Weighted cluster bounds for the two-orbital Kanamori model on the triangular lattice at n = 11/6

Spin-½ electrons move on an infinite two-dimensional lattice. Each site i also has a second orbital, labelled i′. The bond vectors, in the lattice basis, are (1,0), (0,1), (1,1). Each site has six bonds.

  H = Σ_bonds [−t T_ij − t′ T_i′j′] + Σ_sites [U d_i + U₂ d_i′ + ε′ n_i′ + U′ n_i n_i′ − J_H(2 S_i·S_i′ + (1/2) n_i n_i′ − P_ii′)],

with T_ij = Σ_σ (c†_iσ c_jσ + h.c.), n_i = n_i↑ + n_i↓, d_i = n_i↑ n_i↓, S_i the spin at i and P_ij = c†_i↑ c†_i↓ c_j↓ c_j↑ + h.c. Here t = 1, t′ = 0.2, U = 4, U₂ = 4, ε′ = 2, U′ = 2 and J_H = 1. There are n = 11/6 electrons per site, and e is the ground-state energy per site. How well do clusters of 2 to 4 sites bound e from below?

Bounds are rounded outwards (lower ones down, upper ones up), and levels are rounded down unless marked “about”. Unless stated otherwise, gaps and percentages come from the printed numbers.

Single bonds. Sharing each site's terms equally among its bonds writes H as a sum of two-site operators h.
  3 per cell: h = −T_12 − 0.2 T_1′2′ + (2/3)(d_1 + d_1′ + d_2 + d_2′) + 0.25(n_1 n_1′ + n_2 n_2′) − (1/3)(S_1·S_1′ + S_2·S_2′) + (1/6)(P_11′ + P_22′) + (1/3)(n_1′ + n_2′). With N = 0 to 8 electrons the lowest levels are 0, −1, −1.6982, −1.3279, −0.7409, 0.5039, 1.9648, 23/6 and 6.
A bond holds N = 11/3 on average, and the cheapest mixture has N = 3 and 4, with weights 1/3 and 2/3, so e ≥ 3 × [1/3 × (−1.3279) + 2/3 × (−0.7409)] = −2.8097.

Upper bounds come from trial states. Uncorrelated sites, filled at random so as to minimize just the on-site terms, have energy 2.5. A Hartree–Fock state in a tripled cell (local spins up to 0.45 per orbital, hardly any net spin) gives e ≤ 1.6036. Separate strips holding 2/3 of the bonds, in matrix-product states of bond dimension 50, give e ≤ 1.8074. A gap is the distance from a lower bound to 1.6036, relative to the energy 2.5 − 1.6036 = 0.8964 gained over the uncorrelated sites.

Anderson's clusters. Averaging a ground state over the lattice's symmetries keeps its energy and gives equivalent terms equal means. So if a cluster operator h has the same total coefficient, for each type of term, as one cell of H − μ Σ (n_i + n_i′), then e − (11/6)μ = ⟨h⟩, which is at least the lowest level λ of h over all sectors of particle number and Sᶻ. Each bound has its own best μ, and a cluster's means refer to a mixture of the lowest states of h with the right density. The table gives the lower bound on e when each total is shared equally, and when the shares are optimized. Sites are named by position, so 10 is the site at (1,0).
row | sites | shape | bonds | largest sector | equal weights | optimized | gap | seconds
(a) | 00 01 11 | triangle | 3 | 400 | −0.0038 | −0.0038 | 179% | 0.2
(b) | 00 01 10 11 | two triangles | 5 | 4900 | 0.4498 | 0.5570 | 117% | 6

Number the sites as listed, from 1. Row (b) has bonds 12 13 14 24 34. In its certificate, at μ = 4.24, h is the sum over rows of the coefficient times the average of the operators.
operators | equal share | mean at equal shares (uncertified) | optimized coefficient, rounded
T_ij, total −3:
  T_12, T_13, T_24, T_34 | 4/5 | 0.84 | −2.24
  T_14 | 1/5 | 1.35 | −0.76
T_i′j′, total −0.6:
  T_1′2′, T_1′3′, T_2′4′, T_3′4′ | 4/5 | 0.62 | −0.49
  T_1′4′ | 1/5 | 0.77 | −0.11
d_i, total 4:
  d_1, d_4 | 1/2 | 0.09 | 3.16
  d_2, d_3 | 1/2 | 0.33 | 0.84
d_i′, total 4:
  d_1′, d_4′ | 1/2 | 0.04 | 2.56
  d_2′, d_3′ | 1/2 | 0.02 | 1.44
n_i n_i′, total 1.5:
  n_1 n_1′, n_4 n_4′ | 1/2 | 0.61 | 1.42
  n_2 n_2′, n_3 n_3′ | 1/2 | 0.96 | 0.08
S_i·S_i′, total −2:
  S_1·S_1′, S_4·S_4′ | 1/2 | 0.05 | −1.6
  S_2·S_2′, S_3·S_3′ | 1/2 | 0.08 | −0.4
P_ii′, total 1:
  P_11′, P_44′ | 1/2 | −0.01 | 0.66
  P_22′, P_33′ | 1/2 | −0.03 | 0.34
n_i′, total −2.24:
  n_1′, n_4′ | 1/2 | 0.88 | −1.94
  n_2′, n_3′ | 1/2 | 0.79 | −0.3
n_i, total −4.24:
  n_1, n_4 | 1/2 | 0.73 | −3.62
  n_2, n_3 | 1/2 | 1.27 | −0.62
With 0, 1, 2, … electrons the lowest levels are about 0.00, −3.03, −5.62, −6.31, −6.81, −7.07, −7.184, −7.221, −7.218, −7.13, −6.54, −5.84, −5.13, −3.94, −2.56, −0.91, 1.04. The proved minimum gives e ≥ −7.2206 + 4.24 × 11/6 ≥ 0.5527. A separate certificate, not shown, has less rounded coefficients, and its own minimum over all particle numbers gives 0.5570. Equal weights let ⟨n_2⟩ exceed ⟨n_1⟩ by 0.54, and the optimum brings both to about 0.99.

Reweighting (b) gains 0.1072, or 9.3% of its gap at equal weights. By the unrounded bounds of separate runs, reweighting only n_i′ with n_i gives 41% of that gain, only d_i with d_i′ gives 28%, only n_i n_i′ gives 18%, only T_ij with T_i′j′ gives 15%, only S_i·S_i′ gives 5% and only P_ii′ gives 2%. Reweighting all but n_i′ with n_i gives 57%, all but d_i with d_i′ gives 78%, all but n_i n_i′ gives 83%, all but T_ij with T_i′j′ gives 72%, all but S_i·S_i′ gives 91% and all but P_ii′ gives 99%.

The gap 1.0466 of (b) splits among the terms of H by the difference of their uncertified means:
term | coefficient per site | mean in the bound | in the best trial state | part of the gap
T_ij | −3 | 0.8344 | 0.5008 | 1.001
T_i′j′ | −0.6 | 0.5947 | 0.2014 | 0.236
d_i | 4 | 0.1608 | 0.0972 | −0.254
d_i′ | 4 | 0.0237 | 0.0084 | −0.061
n_i n_i′ | 1.5 | 0.8017 | 0.8403 | 0.058
S_i·S_i′ | −2 | 0.1012 | 0.1501 | −0.098
P_ii′ | 1 | −0.0144 | 0.0000 | 0.014
n_i′ | 2 | 0.8468 | 0.9221 | 0.151

Result: 0.5570 ≤ e ≤ 1.6036, a gap of 117%. The lower bound comes from the separate certificate for row (b).